The 4fδ level of BeLi⁶⁺ at R = 1 bohr

An electron in ℝ³ has H = −½Δ − 4/r_A − 3/r_B in atomic units, with A and B fixed 1 apart. In ξ = r_A+r_B and η = r_B−r_A, 4fδ has axial angular momentum m = 2, no node in ξ and one node in η. We enclose the 4fδ eigenvalue E.

Bounds are rounded outwards (lower ones down, upper ones up). Gaps and percentages come from the printed numbers, unless stated otherwise.

At R = 0 the level is the 4f state of charge 7, at −49/32. 3dδ and 4fδ never cross, so at large R they end at −8/9 (n = 3 on A) and −1/2 (n = 3 on B) (in a tie B's state is lower, as it feels the larger neighbour), 4fδ with parabolic numbers n₁ = 0, n₂ = 0. The united-atom series −49/32 estimates −1.5313, without proof.

With E = −2p², 2r_Ar_B(H−E) splits into
X = −∂(ξ²−1)∂ + 4/(ξ²−1) + p²(ξ²−1) − 7ξ on ξ > 1 and Y = −∂(1−η²)∂ + 4/(1−η²) + p²(1−η²) − η on |η| < 1.
Let α be X's lowest eigenvalue, and β Y's second. Both grow with p, and they cancel at the p of 4fδ. So any p and λ with α ≥ λ ≥ −β prove E ≥ −2p², and the reverse inequalities prove the reverse.

For a lower bound take p = 0.875 and λ = −12.5, and put ν = 7/2p = 4 and x = 1.75(ξ−1). Expand in Laguerre functions, f = x e^(−x/2) Σ cₖLₖ⁽²⁾(x), whose squared norms go as the binomials C(k+2,2). X is the diagonal 3.5(k+3/2) − ν(ν−1) − 7, plus D†D with D = x d/dx + x/2 − 3, minus 3.5/(x+3.5). D†D is a sum of squares that link neighbouring k. The last term is −1 plus more squares, since f²x/(x+3.5) is the minimum of (f−d)² + xd²/3.5 over a second series d with coefficients dₖ. Dropping the squares that reach k ≥ 3 can only lower X + 12.5. It leaves a diagonal tail ≥ 8.25 and this form, exact in the proof and rounded here:
−2.25c₀² + 3.75c₁² + 28.5c₂² + (2c₀ + 3c₁)² + 3(c₁ + 4c₂)² + (c₀ − d₀)² + 3(c₁ − d₁)² + 6(c₂ − d₂)² + 0.8571(d₀ − d₁)² + 3.429(d₁ − d₂)².
Gaussian elimination, here and below on the exact form, gives the pivots 1.86 (d₀), 2.21 (c₀), 6.79 (d₁), 2.02 (c₁), 7.31 (d₂), 11.2 (c₂). Each negative one counts an eigenvalue under λ, and with no negative pivot, α ≥ −12.5.

On series Σ (2l+1)uₗPₗ⁽²⁾(η) of associated Legendre functions, Y − 12.5 has the form Σ C(l+2,4)[(2l+1)(l²+l−13.5)uₗ² + (l+3)(uₗ−uₗ₊₁)² + 0.765625(l+3)(l+4)(uₗ−uₗ₊₂)²/(2l+3)]. Dropping the squares that reach l ≥ 7 leaves a tail ≥ 42.5 and this symmetric 5×5 band matrix:
l | diagonal | to l+1 | to l+2 | pivot
2 | −29.22 | −5 | −3.281 | −29.2
3 | 0.3646 | −30 | −17.86 | 1.22
4 | 1074 | −105 | −58.47 | 364
5 | 6755 | −280 | – | 5705
6 | 26273 | – | – | 26241
With one negative pivot, β ≥ 12.5 and E ≥ −2(0.875)² ≥ −1.532.

For an upper bound keep every square, but set the coefficients with k ≥ 3 or l ≥ 7 to zero, which can only raise α and β. At p = 0.87, λ = −12.6 and ν = 350/87, X + 12.6 gives
−2.341c₀² + 3.416c₁² + 27.71c₂² + (2.023c₀ + 3c₁)² + 3(1.023c₁ + 4c₂)² + 6(0.02299c₂)² + (c₀ − d₀)² + 3(c₁ − d₁)² + 6(c₂ − d₂)² + 0.8621(d₀ − d₁)² + 3.448(d₁ − d₂)² + 8.621d₂²,
which is about −2.4 at (d₀, c₀, d₁, c₁, d₂, c₂) = (6, 13, −1, −5, 0, 1), so α < −12.6. Y − 12.6 gives Σ C(l+2,4)[(2l+1)(l²+l−13.6)uₗ² + (l+3)(uₗ−uₗ₊₁)² + 0.7569(l+3)(l+4)(uₗ−uₗ₊₂)²/(2l+3)]:
l | diagonal | to l+1 | to l+2 | pivot
2 | −29.76 | −5 | −3.244 | −29.8
3 | −3.339 | −30 | −17.66 | −2.50
4 | 1060 | −105 | −57.80 | 1408
5 | 6863 | −280 | – | 6981
6 | 27130 | – | – | 27116
With 2 negative pivots, β < 12.6 and E < −1.513.

Keeping N Laguerre and L Legendre terms, and tuning p, gives these bounds on E. The spreads are the distances between the two bounds on α, and on β, at the true p.
N | L | α spread | β spread | lower | upper | gap/(−E) | time
0 | 0 | – | – | −1.97 | none | – | 5 ms
2 | 3 | 0.3 | 0.5 | −1.601 | −1.508 | 6.1% | 8 ms
3 | 5 | 4×10⁻⁷ | 4×10⁻⁵ | −1.5274014 | −1.5273972 | 0.00027% | 7 ms
3 | 7 | 4×10⁻⁷ | 7×10⁻¹⁰ | −1.527397294 | −1.527397253 | 2.7×10⁻⁶% | 7 ms
The first row, with no squares, solves 6p + 3.5/p − 12.25/p² = −3. With long cuts but one whole group of squares omitted, the bound is −1.72 without D†D (13% too low), −1.64 without (1−η) (7.4% too low), −1.590 without the differences of the dₖ (4.1% too low) and −1.585 without p²(1−η²) (3.8% too low). The estimate −1.5313 was 0.26% too low.

Uncertified, the eigenfunctions of X and Y for 4fδ have ⟨ξ⟩ = 4.165, ⟨ξ²⟩ = 19.51, ⟨η⟩ = −0.002 and ⟨η²⟩ = 0.336. So ⟨1/r_A⟩ = 2(4.165 − 0.002)/(19.51 − 0.336) = 0.434, ⟨1/r_B⟩ = 2(4.165 + 0.002)/(19.51 − 0.336) = 0.435. Their unrounded values give ⟨−½Δ⟩ = 1.51 and, by the virial theorem, dE/dR = 0.014.

Going through the united atom's n = 4 shell, cuts that reach a gap of 0.01% before rounding give:
level | ξ, η nodes | p | N | L | E
4sσ | 3, 0 | 0.77 | 7 | 4 | [−1.1843, −1.1841]
4pσ | 2, 1 | 0.90 | 5 | 5 | [−1.6161, −1.6160]
4pπ | 2, 0 | 0.81 | 5 | 4 | [−1.3201, −1.3199]
4dσ | 1, 2 | 0.94 | 4 | 6 | [−1.7663, −1.7661]
4dπ | 1, 1 | 0.88 | 4 | 5 | [−1.5598, −1.5596]
4dδ | 1, 0 | 0.84 | 4 | 4 | [−1.4151, −1.4150]
4fσ | 0, 3 | 0.89 | 4 | 6 | [−1.5971, −1.5969]
4fπ | 0, 2 | 0.89 | 4 | 6 | [−1.5753, −1.5752]
4fδ | 0, 1 | 0.87 | 3 | 4 | [−1.5276, −1.5273]
4fφ | 0, 0 | 0.86 | 3 | 3 | [−1.4690, −1.4687]
This proves 4dσ < 4pσ < 4fσ < 4fπ < 4dπ < 4fδ < 4fφ < 4dδ < 4pπ < 4sσ.